A one-dimensional mixture of two Bose gases and two Fermi gases with contact repulsion

Spinless particles fill an infinite line, with ħ = 1, total density 1 and pair potentials λc δ(x − x′). We bound the ground-state energy per particle, E, at λ = 0.02, 0.1, 0.5 and 2.

Species | Density | Mass | c with A | c with B | c with C | c with D
A (boson) | 0.2 | 1 | 2 | 2 | 2 | 2
B (boson) | 0.1 | 1 | 2 | 3 | 3 | 1
C (fermion) | 0.5 | 1 | 2 | 3 | – | 5
D (fermion) | 0.2 | 1 | 2 | 1 | 5 | –

Bounds on E and e(γ) are rounded outwards (lower ones down, upper ones up). Gaps come from the printed numbers.

A Lieb–Liniger gas of density n, inverse mass μ and coupling g has the energy density μn³e(γ)/2, with γ = g/(μn). Here e rises from γ at weak coupling to π²/3, and is enclosed from its integral equation, at the unrounded γ. The lowest state of any symmetry is bosonic, so this is a lower bound for any set of species that share μ and g. Split H into such pieces, where the μ's of those that hold a species add to at most its 1/mass, and the g's of those that hold a pair to at most its λc. The pieces' energies add to a lower bound. Like fermions never meet, so their coupling counts as ∞.

λ | Piece | n | μ | g | γ | e(γ) ≥ | Energy
0.02 | ABCD | 1 | 0.0086 | 0.02 | 2.33 | 1.1580 | 0.00498
0.02 | ACD | 0.9 | 0.0068 | 0.02 | 3.27 | 1.4200 | 0.00352
0.02 | BC | 0.6 | 0.0048 | 0.04 | 13.9 | 2.5264 | 0.00131
0.02 | CD | 0.7 | 0.012 | 0.06 | 7.14 | 2.0583 | 0.00424
0.02 | C | 0.5 | 0.9678 | ∞ | ∞ | 3.2898 | 0.19899
0.02 | D | 0.2 | 0.9726 | ∞ | ∞ | 3.2898 | 0.01280
So E ≥ 0.2258. Unused coupling: AB 0.02.
0.1 | ABCD | 1 | 0.043 | 0.1 | 2.33 | 1.158 | 0.0249
0.1 | ACD | 0.9 | 0.034 | 0.1 | 3.27 | 1.420 | 0.0176
0.1 | BC | 0.6 | 0.024 | 0.2 | 13.9 | 2.526 | 0.0065
0.1 | CD | 0.7 | 0.062 | 0.3 | 6.91 | 2.032 | 0.0216
0.1 | C | 0.5 | 0.837 | ∞ | ∞ | 3.289 | 0.1721
0.1 | D | 0.2 | 0.861 | ∞ | ∞ | 3.289 | 0.0113
So E ≥ 0.254. Unused coupling: AB 0.1.
0.5 | ABCD | 1 | 0.22 | 0.5 | 2.27 | 1.141 | 0.1255
0.5 | ACD | 0.9 | 0.17 | 0.5 | 3.27 | 1.420 | 0.0880
0.5 | BC | 0.6 | 0.12 | 1 | 13.9 | 2.526 | 0.0327
0.5 | CD | 0.7 | 0.31 | 1.5 | 6.91 | 2.032 | 0.1080
0.5 | C | 0.5 | 0.18 | ∞ | ∞ | 3.289 | 0.0370
0.5 | D | 0.2 | 0.3 | ∞ | ∞ | 3.289 | 0.0039
So E ≥ 0.395. Unused coupling: AB 0.5.
2 | ABCD | 1 | 0.43 | 2 | 4.65 | 1.709 | 0.367
2 | ACD | 0.9 | 0.32 | 2 | 6.94 | 2.036 | 0.237
2 | CD | 0.7 | 0.25 | 6 | 34.3 | 2.938 | 0.126
2 | B | 0.1 | 0.57 | 4 | 70.2 | 3.110 | 0.001
So E ≥ 0.73. Unused coupling: AB 2, BC 4.

From above, a group of species shares one Lieb–Liniger wavefunction, with μ averaged over its particles and g over its pairs. Groups that overlap are independent, and add the mean field λc n n′ for each two of their species. Separate domains divide the line; n is then the density inside one, and its energy is weighted by its share.

λ | Group | Domain (share) | n | μ | g | γ | e(γ) ≤ | Energy
0.02 | AB | 1 (1) | 0.3 | 1 | 19/450 | 0.141 | 0.11962 | 0.00161
0.02 | C | 1 (1) | 0.5 | 1 | ∞ | ∞ | 3.2899 | 0.20562
0.02 | D | 1 (1) | 0.2 | 1 | ∞ | ∞ | 3.2899 | 0.01316
Mean field adds 0.01900, so E ≤ 0.2394.
0.1 | AB | 1 (1) | 0.3 | 1 | 19/90 | 0.704 | 0.4849 | 0.0065
0.1 | C | 1 (1) | 0.5 | 1 | ∞ | ∞ | 3.290 | 0.2056
0.1 | D | 1 (1) | 0.2 | 1 | ∞ | ∞ | 3.290 | 0.0132
Mean field adds 0.0950, so E ≤ 0.321.
0.5 | AB | 1 (1) | 0.3 | 1 | 19/18 | 3.52 | 1.480 | 0.0200
0.5 | C | 1 (1) | 0.5 | 1 | ∞ | ∞ | 3.290 | 0.2056
0.5 | D | 1 (1) | 0.2 | 1 | ∞ | ∞ | 3.290 | 0.0132
Mean field adds 0.4750, so E ≤ 0.714.
2 | A | 1 (0.16) | 1.25 | 1 | 4 | 3.20 | 1.404 | 0.219
2 | B | 2 (0.26) | 5/13 | 1 | 6 | 15.6 | 2.595 | 0.019
2 | D | 2 (0.26) | 10/13 | 1 | ∞ | ∞ | 3.290 | 0.195
2 | C | 3 (0.58) | 25/29 | 1 | ∞ | ∞ | 3.290 | 0.611
Mean field adds 0.154, so E ≤ 1.20.

Method | λ = 0.02 | λ = 0.1 | λ = 0.5 | λ = 2
E ≥, pieces of one species (0.03 s per λ) | 0.2196 | 0.222 | 0.227 | 0.23
E ≥, pieces of up to two species (0.1 s) | 0.2231 | 0.240 | 0.327 | 0.48
E ≥, pieces of up to three species (0.2 s) | 0.2254 | 0.251 | 0.384 | 0.68
E ≥, pieces of up to four species (0.2 s) | 0.2258 | 0.254 | 0.395 | 0.73
E ≤, all independent | 0.2395 | 0.322 | 0.723 | 2.22
E ≤, one group | 1.6450 | 1.645 | 1.645 | 1.65
E ≤, all apart | 0.6654 | 0.784 | 1.028 | 1.33
E ≤, best grouping | 0.2394 | 0.321 | 0.714 | 1.20
best gap/upper bound | 5.7% | 21% | 45% | 39%